Ground-state phase diagram of the hard-core lattice gas on the checkerboard lattice

The infinite checkerboard lattice consists of the integer points (x, y) with x + y odd, with metric R² = x² + y². Only symmetries that also keep the grid of points with x and y both even count. Each site has an occupation n = 0 or 1, and H = Σ V nᵢnⱼ − Σ μ nᵢ, counting each pair once, with couplings labelled by symmetry class. No two particles may form a pair of class 1, 2, 2′, 3 or 4.

class | R² | example | pairs per site
1 | 2 | (1,0) to (0,1) | 2
2 | 4 | (−1,0) to (1,0) | 1
2′ | 4 | (0,1) to (2,1) | 1
3 | 8 | (−1,0) to (1,2) | 2
4 | 10 | (3,0) to (0,1) | 4
5 | 16 | (−3,0) to (1,0) | 1
5′ | 16 | (0,1) to (4,1) | 1
7 | 20 | (−3,0) to (1,2) | 2

Bound the ground-state energy per site, E₀, for all real V₅, V₅′, V₇ and μ.

With spatial averages θ = ⟨n⟩ and P = ⟨nᵢnⱼ⟩, the energy per site is E = −μθ + V₅P₅ + V₅′P₅′ + 2V₇P₇. An inequality that holds in every state of a small cluster can be averaged over all the cluster's symmetry images. That makes it a linear constraint on these moments in any configuration, periodic or not. Below, a, b, c, … are the values on a cluster's sites, in order, and brackets give the classes of their pairs.

On the pair a (0,1), b (4,1) [in class 5′], L₁ = ⟨b(1−a)⟩ = θ − P₅′ ≥ 0.
On the right triangle a (−3,0), b (1,0), c (1,2) [bc excluded; ab in class 5; ac in 7], the integer N = b+c−a has ⟨N⟩ = θ and ⟨N²⟩ = 3θ − 2P₅ − 2P₇, so N(N−1) ≥ 0 gives L₂ = θ − P₅ − P₇ ≥ 0.
On a (1,−2), b (−3,0), c (1,0), d (1,2) [ac, cd excluded; bc in 5; ad in 5′; ab, bd in 7], N = a−b+c+d has ⟨N⟩ = 2θ and ⟨N²⟩ = 4θ − 2P₅ + 2P₅′ − 4P₇, so N(N−1) ≥ 0 gives L₃ = θ − P₅ + P₅′ − 2P₇ ≥ 0.
On a (1,−2), b (0,−1), c (2,−1), d (−1,0), e (1,0), f (3,0), g (0,1), k (2,1), l (1,2) [ab, ac, ad, ae, af, ag, ak, bc, bd, be, bf, bg, bk, bl, cd, ce, cf, cg, ck, cl, de, dg, dk, dl, ef, eg, ek, el, fg, fk, fl, gk, gl, kl excluded; df in 5; al in 5′], N = a+b+c+d+e+f+g+k+l has ⟨N⟩ = 9θ and ⟨N²⟩ = 9θ + 2P₅ + 2P₅′, so (N−1)(N−2) ≥ 0 gives L₄ = 1 − 9θ + P₅ + P₅′ ≥ 0.
On a (−1,−2), b (1,−2), c (0,−1), d (2,−1), e (−1,0), f (1,0), g (3,0), k (0,1), l (2,1), m (−1,2), o (1,2), add these lines, whose means follow the arrows:
  −2(b + c + d + e + f + g + k + l + o) → −18θ
  2eg → 2P₅
  2bo − 2am → 0, in class 5′
  ag + gm → 2P₇
Over 22 allowed states the least sum is −2, so L₅ = 1 − 9θ + P₅ + P₇ ≥ 0.
On a (−1,−2), b (1,−2), c (−2,−1), d (0,−1), e (2,−1), f (−1,0), g (1,0), k (3,0), l (−2,1), m (0,1), o (2,1), p (−1,2), r (1,2), add:
  a + p − (b + c + d + e + f + g + l + m + o + r) → −8θ
  ap + br + ce + lo → 4P₅′
  −2(ak + kp) → −4P₇
  bl + cr − (ao + ep) → 0, in a further class 6, with R² = 18
  co + el − (ar + bp) → 0, in a further class 7′, with R² = 20
Over 32 allowed states the least sum is −1, so L₆ = 1 − 8θ + 4P₅′ − 4P₇ ≥ 0.
On a (1,−2), b (0,−1), c (2,−1), d (−1,0), e (1,0), f (3,0), g (−2,1), k (0,1), l (2,1), m (−1,2), o (1,2), p (3,2), r (0,3), s (2,3), add:
  3(a + g) − 2(b + c + d + e + f + k + l + m + o + p + r + s) → −18θ
  2(br + cs + df + mp) → 8P₅
  −3(ao + gl) → −6P₅′
  2(bs + cr + dp + fm) → 8P₇
  2(bp + cm + ds + fr) − 8ag → 0, in class 6
  2(ap + gs) − 2(am + cg) → 0, in class 7′
Over 42 allowed states the least sum is −2, so L₇ = 1 − 9θ + 4P₅ − 3P₅′ + 4P₇ ≥ 0.

These, with the obvious P₅ ≥ 0, P₅′ ≥ 0 and P₇ ≥ 0, enclose a polytope with 8 vertices. As E is linear, its least value at a vertex bounds E₀ from below.

vertex | k with Lₖ = 0 | θ | P₅ | P₅′ | P₇ | E
I | 1, 2, 3 | 0 | 0 | 0 | 0 | 0
II | 1, 2, 5, 7 | 1/8 | 1/8 | 1/8 | 0 | (V₅ + V₅′ − μ)/8
III | 2, 3, 4, 5, 6 | 1/8 | 1/8 | 0 | 0 | (V₅ − μ)/8
IV | 1, 2, 3, 4, 5, 6, 7 | 1/8 | 0 | 1/8 | 1/8 | (V₅′ + 2V₇ − μ)/8
V | 3, 6 | 1/10 | 0 | 0 | 1/20 | (V₇ − μ)/10
VI | 1, 7 | 1/12 | 0 | 1/12 | 0 | (V₅′ − μ)/12
VII | 4, 6 | 1/9 | 0 | 0 | 1/36 | (V₇ − 2μ)/18
VIII | 4, 5, 7 | 1/9 | 0 | 0 | 0 | −μ/9

Periodic structures realize these:
I: the empty lattice.
II: particles only at (0,1), with periods (4,0), (0,4) (8-site 2×2 cell).
III: particles only where 2x + y ≡ 0 mod 8 (8-site cell).
IV: particles only where 2x + y ≡ 1 mod 8 (8-site cell).
V: particles only where 2x − y ≡ 1 mod 10 (10-site √5×√5 cell).
VI: particles only at (0,1), with periods (4,0), (2,6) (12-site cell).
VII: particles only where 2x − y ≡ 0 mod 9 (18-site cell).
VIII: particles only at (0,1), (3,4), with periods (6,0), (0,6) (18-site 3×3 cell).

As all 8 are realized, the bound is always exact. A realized vertex is a ground state wherever no adjacent vertex (in brackets) is lower, for example:
VI: μ ≥ V₅′ (I), 3V₅ + V₅′ ≥ μ (II), V₅′ + 6V₇ ≥ μ (IV), 3V₅′ + μ ≤ 0 (VIII).
VII: 9V₅ ≥ 4V₇ + μ (III), 9V₅′ + 14V₇ ≥ μ (IV), 4V₇ + μ ≥ 0 (V), V₇ ≤ 0 (VIII).
VIII: μ ≥ 0 (I), 9V₅ + 9V₅′ ≥ μ (II), 9V₅ ≥ μ (III), 9V₅′ + 18V₇ ≥ μ (IV), 3V₅′ + μ ≥ 0 (VI), V₇ ≥ 0 (VII).

The last table starts from the box in which each moment has its own range, and admits the Lₖ by cluster size. It counts the region's vertices and those that a structure realizes. The searches whose results were kept took 0.3 s, with candidate clusters and inequalities already listed.

inequalities | vertices | realized | relative volume
none | 16 | 1 | 52900
up to 2 sites | 12 | 1 | 26500
up to 3 sites | 7 | 1 | 6620
up to 4 sites | 7 | 1 | 5510
up to 9 sites | 7 | 4 | 1.31
up to 11 sites | 7 | 5 | 1.12
up to 13 sites | 8 | 7 | 1.11
up to 14 sites | 8 | 8 | 1.00